Low levels of a sum of two powers in four dimensions, bounded by tangent power laws

In the continuum in four dimensions, H = −∇² + V(r) (ħ = 1, mass ½), with V(r) = r² + 0.2r^(3/2). A level (n,ℓ) has n radial nodes and angular momentum ℓ. Bound (0,0), (0,1), (1,0), (0,2), (1,1), (2,0), (1,2), (2,1) and (1,3), with errors relative to each level's kinetic energy.

Bounds are rounded outwards (lower ones down, upper ones up). Errors and gaps come from the printed numbers.

Here V′ = 0.3√r + 2r is positive, and V″ = 0.15/√r + 2. If V is a convex function of h(r), each tangent c + a h lies below V and bounds every level from below, by min–max. Concavity gives upper bounds. Any contact radius t is valid. The tables round the best t, and give the tangent's a and c, the level in the potential a h, and the bound that results. Errors are measured from the middle of the node count's intervals, in the last table.

For h = −1/r, rV″ + 2V′ = 0.75√r + 6r is positive, so V is convex in h. Then a = 0.3t^(5/2) + 2t³ and c = 0.5t^(3/2) + 3t². The Coulomb levels give E ≥ c − 0.25a²/N², with N = n + ℓ + 1.5. This is best where t³V′ = 0.3t^(7/2) + 2t⁴ equals 2N².
level | N | t | a | c | level of a h | lower | error
(0,0) | 1.5 | 1.19 | 3.834 | 4.897 | −1.633 | 3.26 | 50%
(0,1) | 2.5 | 1.54 | 8.187 | 8.070 | −2.681 | 5.38 | 33%
(1,0) | 2.5 | 1.54 | 8.187 | 8.070 | −2.681 | 5.38 | 75%
(0,2) | 3.5 | 1.82 | 13.398 | 11.165 | −3.663 | 7.50 | 25%
(1,1) | 3.5 | 1.82 | 13.398 | 11.165 | −3.663 | 7.50 | 60%
(2,0) | 3.5 | 1.82 | 13.398 | 11.165 | −3.663 | 7.50 | 83%
(1,2) | 4.5 | 2.1 | 20.44 | 14.752 | −5.158 | 9.59 | 50%
(2,1) | 4.5 | 2.1 | 20.44 | 14.752 | −5.158 | 9.59 | 71%
(1,3) | 5.5 | 2.3 | 26.741 | 17.614 | −5.910 | 11.70 | 43%

For h = r², rV″ − V′ = −0.15√r is negative, so V is concave in h. Then a = 0.15/√t + 1 and c = 0.05t^(3/2). The oscillator gives E ≤ c + M√a, with M = 4n + 2ℓ + 4. This is best where t³V′ = 0.3t^(7/2) + 2t⁴ equals 0.5M².
level | M | t | a | c | level of a h | upper | error
(0,0) | 4 | 1.37 | 1.12815 | 0.0802 | 4.2486 | 4.329 | 0.68%
(0,1) | 6 | 1.69 | 1.1154 | 0.1099 | 6.3367 | 6.447 | 0.43%
(1,0) | 8 | 1.95 | 1.10742 | 0.1362 | 8.4187 | 8.555 | 0.76%
(0,2) | 8 | 1.95 | 1.10742 | 0.1362 | 8.4187 | 8.555 | 0.30%
(1,1) | 10 | 2.2 | 1.10113 | 0.1632 | 10.4935 | 10.657 | 0.61%
(2,0) | 12 | 2.4 | 1.09682 | 0.1859 | 12.5675 | 12.754 | 0.73%
(1,2) | 12 | 2.4 | 1.09682 | 0.1859 | 12.5675 | 12.754 | 0.51%
(2,1) | 14 | 2.6 | 1.09303 | 0.2096 | 14.6367 | 14.847 | 0.65%
(1,3) | 14 | 2.6 | 1.09303 | 0.2096 | 14.6367 | 14.847 | 0.43%

For h = r^(3/2), rV″ − V′/2 = r is positive, so V is convex in h. Then a = 0.2 + 4√t/3 and c = −t²/3. By scaling, E ≥ c + ε a^(4/7), where ε is a node-count bound for −∇² + r^(3/2).
level | ε | t | a | c | level of a h | lower | error
(0,0) | 3.4933 | 1.35 | 1.749 | −0.608 | 4.808 | 4.20 | 5.4%
(0,1) | 4.9867 | 1.67 | 1.923 | −0.930 | 7.246 | 6.31 | 3.9%
(1,0) | 6.2804 | 1.91 | 2.042703 | −1.21603 | 9.44599 | 8.22 | 7.2%
(0,2) | 6.4089 | 1.93 | 2.0523 | −1.242 | 9.665 | 8.42 | 2.9%
(1,1) | 7.6426 | 2.1 | 2.1322 | −1.4700 | 11.7799 | 10.30 | 6.2%
(2,0) | 8.876 | 2.3 | 2.2221 | −1.763 | 14.008 | 12.24 | 7.5%
(1,2) | 8.9708 | 2.4 | 2.2656 | −1.920 | 14.315 | 12.39 | 5.3%
(2,1) | 10.16 | 2.5 | 2.3082 | −2.083 | 16.386 | 14.30 | 6.8%
(1,3) | 10.269 | 2.6 | 2.3499 | −2.253 | 16.732 | 14.47 | 4.7%

A validated node count gives the true levels. They are shown with the gap between the best bounds above and the uncertified kinetic energy and mean radius:
level | E between | envelope gap | ⟨T⟩ | ⟨r⟩
(0,0) | 4.3146 and 4.3147 | 6.1% | 2.12 | 1.29
(0,1) | 6.4334 and 6.4335 | 4.3% | 3.16 | 1.62
(1,0) | 8.5231 and 8.5232 | 8.0% | 4.20 | 1.78
(0,2) | 8.5424 and 8.5425 | 3.2% | 4.20 | 1.89
(1,1) | 10.6248 and 10.6249 | 6.8% | 5.24 | 2.03
(2,0) | 12.7080 and 12.7081 | 8.2% | 6.27 | 2.18
(1,2) | 12.7220 and 12.7221 | 5.8% | 6.27 | 2.25
(2,1) | 14.7998 and 14.7999 | 7.5% | 7.30 | 2.38
(1,3) | 14.8155 and 14.8156 | 5.2% | 7.31 | 2.45

Of the eight steps between these levels in order of energy, the envelopes prove (0,0) < (0,1), (0,1) < (1,0), (0,2) < (1,1), (1,1) < (2,0) and (1,2) < (2,1).